Weighted cluster bounds for the Kondo lattice model on the Tasaki square lattice at n = 4/3

Spin-½ electrons move on an infinite two-dimensional lattice with sites A, B and C in each cell. Each site i also has a localized spin ½, labelled i′. Each cell's bonds, with the far end's cell offset in brackets, are of two types:
  α (base): A–A(1,0), A–A(0,1)
  β (teeth): A–B, A–C, B–A(1,0), C–A(0,1)
Coordination numbers are 8 for A, and 2 for B and C.

  H = −Σ_bonds t T_ij + Σ_sites J_K S_i·S_i′,

with T_ij = Σ_σ (c†_iσ c_jσ + h.c.), n_i = n_i↑ + n_i↓ and S_i the spin at i. Here t = 1 and J_K = 1.5. There are n = 4/3 electrons per site, or 4 per cell, and e is the ground-state energy per site. How well do clusters of 2 to 5 sites, and stars, bound e from below?

Bounds are rounded outwards (lower ones down, upper ones up), and levels are rounded down unless marked “about”. Unless stated otherwise, gaps and percentages come from the printed numbers.

Single bonds. Sharing each site's terms equally among its bonds writes H − μ Σ n_i, with μ = 3.2, as a sum of two-site operators h.
  α, 2 per cell (1 = A, 2 = A): h = −T_12 + 0.1875(S_1·S_1′ + S_2·S_2′) − 0.4(n_1 + n_2). With N = 0 to 4 electrons the lowest levels are 0, −1.4969, −2.8073, −2.2969 and −1.6.
  β, 4 per cell (1 = A, 2 = B): h = −T_12 + 0.1875 S_1·S_1′ + 0.75 S_2·S_2′ − 0.4 n_1 − 1.6 n_2. The levels are 0, −2.6151, −4.3649, −4.3533 and −4.
A cell has ⟨Σ n_i⟩ = 4, so e ≥ [2 × (−2.8073) + 4 × (−4.3649) + 3.2 × 4]/3 ≥ −3.4248.

Stars. Give each site its own terms, with μ = 1, and half of each of its bonds. Its neighbours then enter through a single orbital 2, with hopping ½√(Σt²).
  A: Σt² = 8 × 1², so h = −√2 T_12 + 1.5 S_1·S_1′ − n_1, with lowest levels 0, −1.0625 − 0.1875√89 ≥ −2.8314, −4.0821, −2.0625 − 0.1875√57 ≥ −3.4781 and −2 for N = 0 to 4.
  B and C: Σt² = 2 × 1², so h = −√0.5 T_12 + 1.5 S_1·S_1′ − n_1, with lowest levels 0, −1.0625 − 0.0625√417 ≥ −2.3388, −2.8717, −2.0625 − 0.0625√129 ≥ −2.7724 and −2 for N = 0 to 4.
So e ≥ [−4.0821 + 2 × (−2.8717) + 1 × 4]/3 ≥ −1.9419.

Upper bounds come from trial states. Uncorrelated sites, filled at random so as to minimize just the on-site terms, have energy −0.75. A Fermi sea among frozen local spins (hardly any net spin) gives e ≤ −1.4829. Separate strips holding 7/9 of the bonds, in matrix-product states of bond dimension 50, give e ≤ −1.4211. A gap is the distance from a lower bound to −1.4829, relative to the energy −0.75 + 1.4829 = 0.7329 gained over the uncorrelated sites.

Anderson's clusters. Averaging a ground state over the lattice's symmetries keeps its energy and gives equivalent terms equal means. The equivalent sites are B ~ C. So if a cluster operator h has the same total coefficient, for each type of term, as one cell of H − μ Σ n_i, then 3e − 4μ = ⟨h⟩, which is at least the lowest level λ of h over all sectors of particle number and Sᶻ. Each bound has its own best μ, and a cluster's means refer to a mixture of the lowest states of h with the right density. The table gives the lower bound on e when each total is shared equally, and when the shares are optimized. Sites are named by position, so B10 is site B of cell (1,0).
row | sites | shape | bonds | largest sector | equal weights | optimized | gap | seconds
(a) | A00 B00 A10 | triangle | 1α 2β | 56 | −2.1521 | −2.1521 | 91% | <0.1
(b) | A00 B00 C00 A01 | triangle, one dangling site | 1α 3β | 346 | −2.3193 | −2.1399 | 90% | 0.4
(c) | A00 B00 C00 A01 A10 | two triangles | 2α 4β | 2252 | −2.0612 | −2.0159 | 73% | 2
With equal weights (b) loses to some smaller cluster. No row reaches the star bound.

Number the sites as listed, from 1. Row (b) has bonds α 14, β 12 13 34. Its optimized weights, at μ = 2.06, round to
  h = −2 T_14 − 0.29 T_12 − 1.91 T_13 − 1.8 T_34 + 0.85 S_1·S_1′ + 0.65 S_4·S_4′ + 1.24 S_2·S_2′ + 1.76 S_3·S_3′ − 1.03 n_1 − 1.03 n_4 − 0.86 n_2 − 3.26 n_3.
With 0, 1, 2, … electrons the lowest levels are about 0.00, −6.56, −11.68, −13.49, −14.659, −14.660, −14.50, −13.79, −12.36. The proved minimum gives e ≥ [−14.6599 + 2.06 × 4]/3 ≥ −2.1400. A separate certificate, not shown, has less rounded coefficients, and its own minimum over all particle numbers gives −2.1399.

Row (c) has bonds α 14 15, β 12 13 25 34. In its certificate, at μ = 2.12, h is the sum over rows of the coefficient times the average of the operators.
operators | equal share | mean at equal shares (uncertified) | optimized coefficient, rounded
T_ij on β bonds, total −4:
  T_12, T_13 | 1/2 | 0.61 | −2.39
  T_25, T_34 | 1/2 | 0.72 | −1.61
S_i·S_i′ on A, total 1.5:
  S_1·S_1′ | 1/3 | −0.05 | 1.08
  S_4·S_4′, S_5·S_5′ | 2/3 | −0.20 | 0.42
n_i on A, total −2.12:
  n_1 | 1/3 | 0.79 | −1.17
  n_4, n_5 | 2/3 | 1.10 | −0.95
The terms that leave no choice add −2(T_14 + T_15)/2 + 3(S_2·S_2′ + S_3·S_3′)/2 − 4.24(n_2 + n_3)/2.
The levels are about 0.00, −4.65, −8.58, −11.56, −13.36, −14.15, −14.528, −14.44, −14.32, −13.93, −12.72. The proved minimum gives e ≥ [−14.5276 + 2.12 × 4]/3 ≥ −2.0159. Equal weights let ⟨n_4⟩ exceed ⟨n_1⟩ by 0.31, and the optimum brings both to about 1.00.

Reweighting (c) gains 0.0453, or 7.8% of its gap at equal weights. By the unrounded bounds of separate runs, reweighting only n_i gives 45% of that gain, only S_i·S_i′ gives 27% and only T_ij gives 6%. Reweighting all but n_i gives 45%, all but S_i·S_i′ gives 61% and all but T_ij gives 61%.

The gap 0.5330 of (c) splits among the terms of H by the difference of their uncertified means:
term | coefficient per site | mean in the bound | in the best trial state | part of the gap
T_ij on α bonds | −2/3 | 1.1127 | 0.4461 | 0.444
T_ij on β bonds | −4/3 | 0.6527 | 0.8518 | −0.265
S_i·S_i′ on A | 0.5 | −0.1025 | −0.0237 | 0.039
S_i·S_i′ on B and C | 1 | −0.3525 | −0.0380 | 0.315

Result: −1.9419 ≤ e ≤ −1.4829, a gap of 63%. The lower bound comes from the stars, as worked above.